A moment bootstrap for the Kondo–Heisenberg model on a two-dimensional net with 8-rings and two sites per cell at n = 1/2

Spin-½ electrons move on an infinite two-dimensional lattice with sites A and B in each cell. Each site i also has a localized spin ½, labelled i′. Each cell's bonds, with the far end's cell offset in brackets, are of two types:
  α: A–B
  β: A–A(0,1), B–B(1,1)
Each site has three bonds.

  H = Σ_bonds [−t T_ij + J′ S_i′·S_j′] + Σ_sites J_K S_i·S_i′,

with T_ij = Σ_σ (c†_iσ c_jσ + h.c.), n_i = n_i↑ + n_i↓ and S_i the spin at i. Here t = 1, J′ = 0.5 and J_K = 1.5. There are n = 1/2 electrons per site, or 1 per cell, and e is the ground-state energy per site. Which families of operators raise the lower bound on e most?

Bounds on e are rounded outwards (lower ones down, upper ones up). Gaps and percentages come from the rounded bounds.

For any operators O_a, the matrix ⟨O_a† O_b⟩ is positive semidefinite. The expectation values (moments) of a ground state averaged over the symmetries of H obey this. So the least energy of all symmetric moments that do, and that have the given density, is a lower bound, which a sum of squares certifies. Sites are named by position, so B10 is site B of cell (1,0). The equation of motion
  [c↑(A01), H] = −[c↑(A00) + c↑(B01) + c↑(A02)] + 0.75(S(A01′)·σ c(A01))↑
suggests which O to try, with σ the Pauli matrices.

Positive density matrices on single bonds, kept throughout, give e ≥ −2.0973. At that optimum the amplitudes g = ⟨c†_i↑ c_j↑⟩ around the unprimed orbital of a site have Σg² = 3 × 0.244² ≈ 0.179, within Pauli's limit ⟨n↑⟩(1 − ⟨n↑⟩) = 0.250 × 0.750 ≈ 0.188. Operators are taken from windows: those of radius 0 to 2, counted in bonds, around the sites A00 A01 hold 2, 6 and 14 sites. Taking as O every c_i and c†_i in the largest window gives −1.9387. That optimum has Σg² = 3 × 0.196² ≈ 0.115. The orbital is empty, spin up, spin down or doubly occupied with probabilities 0.577, 0.173, 0.173 and 0.077, for which Cauchy–Schwarz allows 0.173(√0.577 + √0.077)² ≈ 0.186. Adding b_iσ = (2n_i,−σ − 1)c_iσ and S_i′ c_i gives −1.7802. With windows of radius 0, 1 and 2 this bound is −2.0973, −1.8758 and −1.7802.

Upper bounds come from trial states. Uncorrelated sites, filled at random so as to minimize just the on-site terms, have energy −0.5625. A Fermi sea among frozen local spins (hardly any net spin) gives e ≤ −1.3259. Separate strips holding 5/6 of the bonds, in matrix-product states of bond dimension 120, give e ≤ −1.2859. A gap is the distance from a lower bound to −1.3259, relative to the energy −0.5625 + 1.3259 = 0.7634 gained over the uncorrelated sites.

Each round now tries every remaining family and keeps the best. One-site operators fill the window of radius 2, and the others that of radius 1, which has 5 bonds. Here a pair i, j is a bond; a triple i, j, k is any three connected sites; l is two bonds from i; ñ_i = n_i − 1. Adjoints and all spin components are included, and an index may be primed. A ground state also has ⟨[H, O]⟩ = 0, which is tried for number-conserving O of low degree whose equation needs no new moments. Trials above a size limit were skipped. Each entry is the rise of the rounded lower bound, in percent of the distance 0.4543 from −1.7802 to the upper bound, and 0 stands for anything under 0.05.
family | new moments at first | round 1 | round 2 | round 3 | round 4 | round 5
{n_i, n_i², S_i S_i′, S_i, c†_i c_j} | 313 | 0.4 | 13.8 | kept | kept | kept
{c_i c_i, c_i c_j} | 41 | 0 | 0 | 0.7 | 0 | 0
ñ_i c_j | 102 | 0 | 0.4 | 1.1 | 0.2 | 0.1
S_i c_j | 331 | 6.4 | 9.0 | 5.3 | kept | kept
c†_i c_j c_j | 101 | 0 | 0.1 | 0.2 | 0.1 | 0
S_i S_j | 141 | 27.9 | kept | kept | kept | kept
ñ_i ñ_j | 7 | 0 | 0 | 0 | 0 | 0
S_i b_j | 331 | 0.4 | 2.8 | 1.1 | not tried | not tried
c†_i c_j c_k | 574 | 0 | 0 | 0.8 | not tried | not tried
ñ_i ñ_j c_k | 374 | 0 | 0 | 0 | not tried | not tried
ñ_i c_l | 150 | 0 | 0 | 0.1 | 0 | 0
S_i c_l | 498 | 0 | 0 | 0.3 | not tried | not tried
⟨[H, O]⟩ = 0 | 0 | 0 | 0 | 0.1 | 0.4 | kept
Once S_i S_j is in, the gain from {n_i, n_i², S_i S_i′, S_i, c†_i c_j} grows from 0.4% to 13.8%.

In the ladder each row adds to those above it. The last columns are some uncertified means at one optimum. Sums and limits use their unrounded values.
added | moments | largest matrix | seconds for this solve alone | lower bound | gap | S_i·S_i′ | T_ij on α | S_i′·S_j′ on α | T_ij on β | S_i′·S_j′ on β | Σg² | its Cauchy–Schwarz limit
bonds only | 69 | 10 | <0.1 | −2.0973 | 101% | −0.051 | 0.977 | −0.739 | 0.977 | −0.739 | 0.179 | 0.168
c_i | 86 | 14 | <0.1 | −1.9387 | 80% | −0.183 | 0.783 | −0.653 | 0.783 | −0.653 | 0.115 | 0.186
{b_i, S_i′ c_i} | 206 | 42 | 0.1 | −1.7802 | 60% | −0.065 | 0.761 | −0.733 | 0.752 | −0.733 | 0.107 | 0.187
S_i S_j | 347 | 42 | 0.2 | −1.6536 | 43% | −0.184 | 0.714 | −0.417 | 0.709 | −0.415 | 0.095 | 0.181
{n_i, n_i², S_i S_i′, S_i, c†_i c_j} | 983 | 73 | 1 | −1.5911 | 35% | −0.163 | 0.726 | −0.346 | 0.717 | −0.359 | 0.097 | 0.182
S_i c_j | 1281 | 73 | 2 | −1.5668 | 32% | −0.144 | 0.727 | −0.356 | 0.711 | −0.375 | 0.096 | 0.184
⟨[H, O]⟩ = 0 | 1281 | 73 | 2 | −1.5652 | 31% | −0.134 | 0.733 | −0.358 | 0.720 | −0.377 | 0.098 | 0.185
ñ_i c_j | 1411 | 73 | 2 | −1.5646 | 31% | −0.132 | 0.734 | −0.360 | 0.721 | −0.378 | 0.099 | 0.185
A spin with three neighbours has Σ_j S_i·S_j ≥ −1.25. In the row 'c_i', the unprimed orbital of a site holds a spin with probability 0.346, which allows −0.433, yet the sum is −0.490. The later rows respect this to 0.01 on that orbital.

From the bound −1.5646 after round 5, leaving out S_i S_j costs 0.1821; c_i costs 0.1742; {b_i, S_i′ c_i} costs 0.0693; {n_i, n_i², S_i S_i′, S_i, c†_i c_j} costs 0.0457; S_i c_j costs 0.0205; ⟨[H, O]⟩ = 0 costs 0.0012; ñ_i c_j costs 0.0006.

The gap 0.2387 of the best bound splits among the terms of H by the difference of their uncertified means:
term | coefficient per site | mean in the bound | in the best trial state | part of the gap
S_i·S_i′ | 1.5 | −0.1319 | −0.0210 | 0.1664
T_ij on α bonds | −0.5 | 0.7341 | 0.7197 | 0.0072
S_i′·S_j′ on α bonds | 0.25 | −0.3597 | −0.2500 | 0.0274
T_ij on β bonds | −1 | 0.7209 | 0.7472 | −0.0263
S_i′·S_j′ on β bonds | 0.5 | −0.3778 | −0.2500 | 0.0639
These approximate parts add up to 0.2386.

Result: −1.5646 ≤ e ≤ −1.3259, a gap of 31%.